How low can the lattice energy of rigid-ion NaBeN be, over all crystal structures?

Ions are modelled as classical hard spheres with central point charges: Na⁺ of radius 1 Å, Be²⁺ of radius 0.35 Å and N³⁻ of radius 1.45 Å. Two ions that don't overlap have the energy Z_i Z_j/r, with r in Å, so the unit is e²/(4πε₀ Å), about 14.4 eV. The radii only define a model, which needn't reproduce a real compound. Bound E₀, the infimum of the Ewald energy per formula unit over all periodic arrangements with the composition NaBeN, at any density and with any cell.

Bounds are rounded outwards (lower ones down, upper ones up), and the separate crystals' energies up. Gaps come from the printed bounds, as does the final percentage saved, which is rounded up.

Onsager spreads each charge over its ion's surface. By Newton's theorem no pair energy changes, and the total with the self-energies Z²/(2R) is a nonnegative field energy. So E₀ ≥ −(1/1 + 4/0.35 + 9/1.45)/2 ≈ −(1 + 11.4286 + 6.2069)/2 ≥ −9.32. Shells of like sign may overlap, since that only lowers their repulsion. So the cations' shells can grow by δ if the anions' shrink by δ. The best δ solves 1/(1 + δ)² + 4/(0.35 + δ)² = 9/(1.45 − δ)², and δ = 0.38 gives E₀ ≥ −(1/1.38 + 4/0.73 + 9/1.07)/2 ≈ −(0.7246 + 5.4795 + 8.4112)/2 ≥ −7.31.

The contact distances are Na–Na 2, Na–Be 1.35, Na–N 2.45, Be–Be 0.7, Be–N 1.8, N–N 2.9, and the radius ratios are 0.69 and 0.24. Each structure type (or its antitype) below has its free parameters tuned within a range and is shrunk until ions touch. Only the nearest shells are listed.
type | N around Na | N around Be | touching, to 0.5% | volume (Å³) | E, at most
PbFCl (c/a = 1.86) | 5 at 2.45, 1 at 3.17 | 4 at 1.80, 8 at 3.52 | Na–N, Be–N, N–N | 25.6 | −6.007
half-Heusler | 4 at 2.45, 12 at 4.69 | 4 at 2.45, 12 at 4.69 | Na–N | 45.3 | −4.781
The first is P4/nmm (origin choice 1) with a = 3.019 and c/a = 1.862, N at (0, 1/2, 0.175), Be at (0, 0, 0), Na at (0, 1/2, 0.611). Separate crystals, (1/3) Na₃N (BiF₃ type, −3.909 each) + (1/3) Be₃N₂ (La₂O₃ type, −13.473 each), give −5.794.
The PbFCl type lies 1.303 above the better smearing bound. Overlapping shells account (from unrounded values) for 0.7% (Na–Na), and field energy for the rest.

More generally, replace each pair energy by a smooth h_ij(r) that is no larger beyond contact. If the matrix of Fourier transforms ĥ_ij(k) is positive semidefinite, the sum of h over all pairs and self-pairs is a sum of squares over k, so E₀ ≥ −[h_NaNa(0) + h_BeBe(0) + h_NN(0)]/2. A semidefinite program takes h_ij as a Gaussian-smoothed pair energy plus a polynomial in r² times a Gaussian, and interval arithmetic verifies it. Its dual is the relaxed optimum, a set of neighbour shells (uncertified, and counted only above 0.02 neighbours) that no crystal need have. Gaps are relative to the best lattice energy found.
method | N touching Na | N touching Be | h_NaNa(0), h_BeBe(0), h_NN(0) | lower bound | gap | seconds (per Gaussian width)
ionic radii | – | – | 1.000, 11.429, 6.207 | −9.32 | 55% | –
shifted radii | – | – | 0.725, 5.479, 8.411 | −7.31 | 22% | –
degree 3 | 2.9 | 6.26 | 0.650, 4.357, 8.142 | −6.575 | 9.5% | 0.4
degree 7 | 2.15 | 5.88 | 0.609, 4.086, 8.145 | −6.420 | 6.9% | 0.9
degree 15 | 2.09 | 5.86 | 0.604, 4.065, 8.154 | −6.412 | 6.7% | 2.1
degree 23 | 2.1 | 5.86 | 0.6041, 4.0660, 8.1522 | −6.412 | 6.7% | 3.6
So −6.412 ≤ E₀ ≤ −6.007.

nearest shells | relaxed optimum | PbFCl type
Na around Na | 12.3 at 4.63, 6.32 at 6.59 | 4 at 2.47, 4 at 3.02
Be around Na | 3.15 at 2.82, 0.26 at 3.88 | 4 at 2.66, 4 at 3.75
N around Na | 2.1 at 2.45, 2.69 at 3.99 | 5 at 2.45, 1 at 3.17
Be around Be | 9.03 at 2.15, 9.24 at 3.07 | 4 at 2.13, 4 at 3.02
N around Be | 5.86 at 1.80, 10.6 at 3.20 | 4 at 1.80, 8 at 3.52
N around N | 13.1 at 2.90, 24.2 at 4.74 | 4 at 2.90, 4 at 3.02
Without the hard cores between like charges, the bound falls to −6.547, and the optimum has N–N pairs at 2.70.

So forming NaBeN from the separate crystals above can save at most 11% of their lattice energy.